The order of the low levels of Li₃H⁸⁺ (line with spacings R, 2R and R, R = 1 bohr)

Two electrons move in the continuum around fixed nuclei: Li(1), Li(2), H and Li(3) lie on a line in that order, with spacings R, 2R and R, where R = 1. In atomic units Ĥ = h₁ + h₂ + 1/r₁₂, with h = −∇²/2 − 3/r_Li(1) − 3/r_Li(2) − 1/r_H − 3/r_Li(3). Energies omit the nuclear repulsion, 3/1 + 9/1 + 3/2 + 3/3 + 9/3 + 9/4 = 19.75. The point group is C∞v, of whose rotations about the z axis only multiples of 45° are used to sort the states. Levels are numbered 1¹Σ⁺, 2¹Σ⁺, … in each sector. How much of their order can be proved?

Bounds are rounded outwards (lower ones down, upper ones up). Gaps come from the printed numbers.

The states of h below −2.38 are counted by the eigenvalues above 1 of its Birman–Schwinger kernel. Expanding that in 2024 Sturmians, with a bound on the rest, shows that eigenvalue number 24 is at most 0.993, so there are only 23: 9×σ + 5×π + 2×δ. Gaussian orbitals |i⟩ approximate those, and 4×σ + 3×π more allow for correlation. Bounds on their residuals prove h ≥ Σ eᵢ|i⟩⟨i| − 2.38(1 − P), where P projects on all 33. These are the main ones used below, with their radius about the centre of charge, their mean inverse distance from each kind of centre (which shows where they sit) and their e:

orbital | √⟨r²⟩ | ⟨1/r_Li(1)⟩ | ⟨1/r_Li(2)⟩ | ⟨1/r_H⟩ | ⟨1/r_Li(3)⟩ | e
1σ | 1.36 | 1.85 | 2.32 | 0.43 | 0.30 | −9.511
2σ | 1.57 | 2.33 | 1.91 | 0.42 | 0.29 | −7.625
3σ | 2.18 | 0.26 | 0.35 | 1.10 | 2.93 | −7.352

Without repulsion a configuration has its bare energy, the sum of its e. A state with an electron outside P is only known to lie above −9.511 − 2.38 = −11.891, a ceiling on every bound from these orbitals. Bazley's projection restores part of the repulsion: by Cauchy–Schwarz, 1/r₁₂ is at least the operator that is (Q r₁₂ Q)⁻¹ on a set Q of configurations and 0 elsewhere, so that replacement lowers every level. Here Q holds all 1089 products, and the true Ĥ in the same space gives upper bounds (44 s). Each gap is relative to the level's distance below the one-electron ion at −9.496.

level | leading configuration (uncertified) | its bare energy | lower | upper | gap
1¹Σ⁺ | (1σ)² 97% | −9.511 − 9.511 = −19.022 | −17.616 | −17.502 | 1.4%
1³Σ⁺ | 1σ 3σ 99% | −9.511 − 7.352 = −16.863 | −16.558 | −16.505 | 0.76%
2¹Σ⁺ | 1σ 3σ over 99% | −9.511 − 7.352 = −16.863 | −16.558 | −16.504 | 0.77%
2³Σ⁺ | 1σ 2σ 99% | −9.511 − 7.625 = −17.136 | −16.203 | −16.154 | 0.74%
3¹Σ⁺ | 1σ 2σ 96% | −9.511 − 7.625 = −17.136 | −15.480 | −15.272 | 3.6%
4¹Σ⁺ | 2σ 3σ 99% | −7.625 − 7.352 = −14.977 | −14.680 | −14.623 | 1.1%
3³Σ⁺ | 2σ 3σ over 99% | −7.625 − 7.352 = −14.977 | −14.679 | −14.622 | 1.1%

The same calculation puts every other level at −13.961 or above, so exactly 4·1 + 3·3 = 13 states lie lower, counting each level's spin and spatial degeneracy. The proved order is 1¹Σ⁺ < {1³Σ⁺, 2¹Σ⁺} < 2³Σ⁺ < 3¹Σ⁺ < {4¹Σ⁺, 3³Σ⁺}, with overlapping enclosures in braces. Repulsion puts 2¹Σ⁺ below 3¹Σ⁺, although 1σ 3σ starts 0.273 above 1σ 2σ.

Separate Temple–Lehmann bounds with correlated Gaussians narrow 1¹Σ⁺ to [−17.508666, −17.508524], 1³Σ⁺ to [−16.50645, −16.50565] and 2³Σ⁺ to [−16.15701, −16.15613].

Where one configuration makes up at least half of both a triplet and a singlet of the same symmetry, the best of these enclosures test Hund's rule. The means are those of the pure configuration in each spin:

configuration | levels | ⟨r₁₂⟩ | ⟨1/r₁₂⟩ | singlet − triplet | lower level
1σ 3σ | 1³Σ⁺, 2¹Σ⁺ | 3.36, 3.36 | 0.309, 0.311 | [−0.05235, 0.00245] | undecided
1σ 2σ | 2³Σ⁺, 3¹Σ⁺ | 1.17, 0.700 | 0.965, 1.96 | [0.67613, 0.88501] | triplet
2σ 3σ | 3³Σ⁺, 4¹Σ⁺ | 3.52, 3.50 | 0.299, 0.308 | [−0.058, 0.056] | undecided